The magnetization curve of the spin-(½, 2, ½) Heisenberg trimerized chain

Each cell n ∈ ℤ has spins aₙ, bₙ and cₙ of lengths ½, 2 and ½ (ħ = 1), and

H = H₀ − h Sᶻ_total, with H₀ = Σₙ [aₙ·bₙ + bₙ·cₙ + 2 cₙ·aₙ₊₁].

Bound M, the ground state's Sᶻ per cell, for h ≥ 0.

Bounds on energies, M and h are rounded outwards (lower ones down, upper ones up). Widths come from the printed bounds.

Let e(h) be the ground-state energy per cell. At h = 3.6, the translates of

K = 0.75 a₁·b₁ + 0.25 a₂·b₂ + b₁·c₁ + 2 c₁·a₂ − 1.75 aᶻ₁ − 1.85 aᶻ₂ − 3.5 bᶻ₁ − 0.1 bᶻ₂ − 3.6 cᶻ₁

add up to H. The lowest sectors of K begin at −8.942 for total Sᶻ = 3/2 (28 states), −8.998 for 5/2 (20), −9.038 for 7/2 (12) and −9.0465 for 9/2 (5). So e(3.6) ≥ −9.047.

Below, L ≤ e comes in the same way from clusters of up to eight spins, with the best added operator that cancels between translates. These are separate certificates, which are not printed, and L(3.6) = −8.9893 improves on the bound from K. A matrix-product state with ⟨H₀⟩ ≤ ε and magnetization m (both rounded safely) gives e ≤ U = ε − hm, rounded up. Reversing all spins shows that M ≥ 0 for h > 0. A ground state at h is a trial state at h′, so (h′ − h)M ≤ U(h) − L(h′), and the best h′ on each side gives the last column. A cluster certificate proves M = 3 for h > 4.562.

h | ε | m | U | L | proved M
0 | −3.4099 | 0 | −3.4099 | −3.461 | within ±0.49
0.4 | −3.243 | 0.8361 | −3.5774 | −3.603 | 0.29 to 1.05
0.8 | −3.1712 | 1 | −3.9712 | −3.996 | 0.92 to 1.29
1.2 | −2.7834 | 1.3883 | −4.4493 | −4.487 | 1.13 to 1.63
1.6 | −2.4073 | 1.6586 | −5.061 | −5.101 | 1.43 to 1.84
2 | −1.786 | 2 | −5.786 | −5.7934 | 1.71 to 2.01
2.4 | −1.786 | 2 | −6.586 | −6.5913 | 1.981 to 2.003
2.8 | −1.786 | 2 | −7.386 | −7.3901 | 1.990 to 2.005
3.2 | −1.786 | 2 | −8.186 | −8.1894 | 1.993 to 2.009
3.6 | −1.786 | 2 | −8.986 | −8.9893 | 1.995 to 2.050
4 | −1.1574 | 2.1585 | −9.7914 | −9.806 | 2.00 to 2.42
4.4 | 0.6756 | 2.5952 | −10.7432 | −10.757 | 2.34 to 2.90
4.8 | 2.5 | 3 | −11.9 | −11.9 | 3

The trial energy −1.786 − 2h exceeds L(2) by at most 0.0074 and L(3.6) by at most 0.0033, so 2 − 0.0074/(h − 2) ≤ M ≤ 2 + 0.0033/(3.6 − h) in between. For 2.4 ≤ h ≤ 3.2, this keeps M within 1.981 to 2.009, where 2 is 2/3 of saturation. The trial state at h = 2 has, averaged over n, ⟨aᶻₙ⟩ = 0.040, ⟨bᶻₙ⟩ = 1.921, ⟨cᶻₙ⟩ = 0.040, ⟨aₙ·bₙ⟩ = −0.228, ⟨bₙ·cₙ⟩ = −0.228 and ⟨cₙ·aₙ₊₁⟩ = −0.665.

At h = 2.8, the rows 2 and 3.6 give (−5.7934 + 7.386)/0.8 ≤ M ≤ (−7.386 + 8.9893)/0.8. That interval depends on the cluster (a run of sites in the order a₁, b₁, c₁, a₂, …) as follows. The row a₁…b₂ beats the −9.047 of K on the same cluster, because K has only simple weights and no other added operator.

best of up to three clusters of each length, by the sum of both L | L(2) | L(3.6) | M(2.8) | width, as a part of saturation | time
b₁…b₂ | −5.859 | −9.163 | 1.90 to 2.23 | 11% | 0.1 s
a₁…b₂ | −5.855 | −9.017 | 1.91 to 2.04 | 4.3% | 0.4 s
b₁…a₃ | −5.815 | −9.009 | 1.963 to 2.029 | 2.2% | 0.8 s
a₁…a₃ | −5.794 | −8.9927 | 1.990 to 2.009 | 0.63% | 2 s
first table (up to 8 spins) | −5.7934 | −8.9893 | 1.990 to 2.005 | 0.50% | 15 s

The rounded table can't prove an exactly flat plateau, but it limits how wide one can be. A state of magnetization M has ⟨H₀⟩ ≥ L + hM for every row of the first table. To be a ground state it must lie at or below every trial energy, which is possible only between the fields listed here for chosen values of M.

M | ⟨H₀⟩ ≥ | lowest h | highest h
0 | −3.461 | 0 | (−3.243 + 3.461)/0.8361 ≤ 0.27
1 | −3.196 | (−3.196 + 3.243)/(1 − 0.8361) ≥ 0.28 | (−2.7834 + 3.196)/(1.3883 − 1) ≤ 1.07
2 | −1.7893 | (−1.7893 + 2.4073)/(2 − 1.6586) ≥ 1.81 | (−1.1574 + 1.7893)/(2.1585 − 2) ≤ 3.99